Partition function of an Ising antiferromagnet on a random cubic graph

Spins σ = ±1 on sites a to j have H = −ΣJσσ′ over 15 bonds.
J = −1: ad, ag, aj, bc, be, bh, cd, cj, di, ef, ej, fh, fi, gh, gi
Bound ln Z at kT = 2.

Bounds are rounded outwards (lower ones down, upper ones up), and the gaps between them come from the printed numbers.

As a trial state, keep only the tree aj, be, cd, cj, ef, ej, fh, fi, gi. Correlations multiply along it, with t = tanh(1/2) = 0.4621, so the other bonds' J⟨σσ⟩ are: ad via jc, t³; ag via jefi, t⁵; bc via ej, t³; bh via ef, t³; di via cjef, t⁵; gh via if, t³. Gibbs–Bogoliubov adds (4t³ + 2t⁵)/T to 10 ln 2 + 9 ln cosh(1/2), so ln Z ≥ 8.230. Retuning the tree's correlations gives 8.608, with cj moving most, to −0.91.

If a random tree contains each bond with probability ρ, then H is the mean of tree models with couplings J/ρ, and convexity bounds ln Z from above. With the two trees
ad, aj, bc, be, bh, cd, fh, gh, gi
ad, ag, be, cj, di, ef, ej, fi, gh
equally likely, ln Z ≤ 10 ln 2 + 3 ln cosh(1/2) + 6 ln cosh(1) ≤ 9.895. Over all 1,815 spanning trees, ρ is the effective resistance: 19/33 on ad, be, cj, fh, gi; 101/165 on ag, aj, bc, bh, cd, di, ef, ej, fi, gh. That gives 9.752.

Any n sites can hold Σρ ≤ n − 1, and within that limit the best ρ evens out |J|/ρ. The densest part is the whole graph, with Σ|J| = 15 for nine tree bonds. So ln Z ≤ 10 ln 2 + 9 ln cosh(5/6) ≤ 9.751, whatever the signs.

Splitting Z by the relative signs of some spins merges them into one, which feels the sum of their fields. Each line bounds one branch's ln Z with its own best ρ, after any constant ΣJσσ′/T among the merged spins.
a = c: field −b − 2d − g − 2j; 9 ln 2 + 2 ln cosh(1) + 6 ln cosh(11/12) ≤ 9.337
a = −c: field b − g; 9 ln 2 + 6 ln cosh(3/4) + 2 ln cosh(1/2) ≤ 8.029
a = c = h: field −2b − 2d − f − 2g − 2j; 8 ln 2 + 7 ln cosh(15/14) ≤ 8.970
a = c = −h: field −2d + f − 2j; 8 ln 2 + 2 ln cosh(1) + 3 ln cosh(5/6) + 2 ln cosh(1/2) ≤ 7.593
a = −c = h: field −f − 2g; 8 ln 2 + ln cosh(1) + 2 ln cosh(3/4) + 4 ln cosh(1/2) ≤ 6.976
a = −c = −h: field 2b + f; 8 ln 2 + ln cosh(1) + 2 ln cosh(3/4) + 4 ln cosh(1/2) ≤ 6.976
a = c = h = e: field −3b − 2d − 2f − 2g − 3j; 7 ln 2 + 2 ln cosh(3/2) + 4 ln cosh(9/8) ≤ 8.692
a = c = h = −e: field −b − 2d − 2g − j; 7 ln 2 + 3 ln cosh(1) + 3 ln cosh(1/2) ≤ 6.514
a = c = −h = e: field −b − 2d − 3j; 7 ln 2 + ln cosh(3/2) + ln cosh(1) + 4 ln cosh(1/2) ≤ 6.622
a = c = −h = −e: field b − 2d + 2f − j; 7 ln 2 + 3 ln cosh(1) + 3 ln cosh(1/2) ≤ 6.514
a = −c = h = e: field −b − 2f − 2g − j; 7 ln 2 + 3 ln cosh(1) + 3 ln cosh(1/2) ≤ 6.514
a = −c = h = −e: field b − 2g + j; 7 ln 2 + ln cosh(1) + 5 ln cosh(1/2) ≤ 5.887
a = −c = −h = e: field b − j; 7 ln 2 + 5 ln cosh(1/2) ≤ 5.453
a = −c = −h = −e: field 3b + 2f + j; 7 ln 2 + ln cosh(3/2) + ln cosh(1) + 4 ln cosh(1/2) ≤ 6.622
The table sums Z over these branches and those of further splits, giving each its own retuned tree for the lower bound. The spins are picked greedily for the upper bound, in an untimed search. Gaps are relative to ln Z − 10 ln 2, which by enumeration is 2.168.
spins merged | ln Z ≥ | ln Z ≤ | gap | time
ac | 8.876 | 9.577 | 32% | 0.09 s
ach | 9.006 | 9.392 | 18% | 0.1 s
ache | 9.066 | 9.218 | 7.0% | 0.1 s
achei | 9.099 | 9.100 | 0.046% | 0.04 s

Of five rings of 4 bonds, none is frustrated. Enumeration gives the levels −15 (×2), −9 (×20), −7 (×40), −5 (×80), … and ln Z = 9.099. Bethe's choice ρ = 1 gives 8.733, which the bounds already show to be too low. At other temperatures, without branching, ln Z is bounded as follows.
T | tree ≥ | exact | reweighted ≤
8 | 7.00 | 7.05 | 7.13
4 | 7.22 | 7.42 | 7.70
1 | 15.70 | 15.73 | 16.01
1/2 | 30.69 | 30.69 | 30.71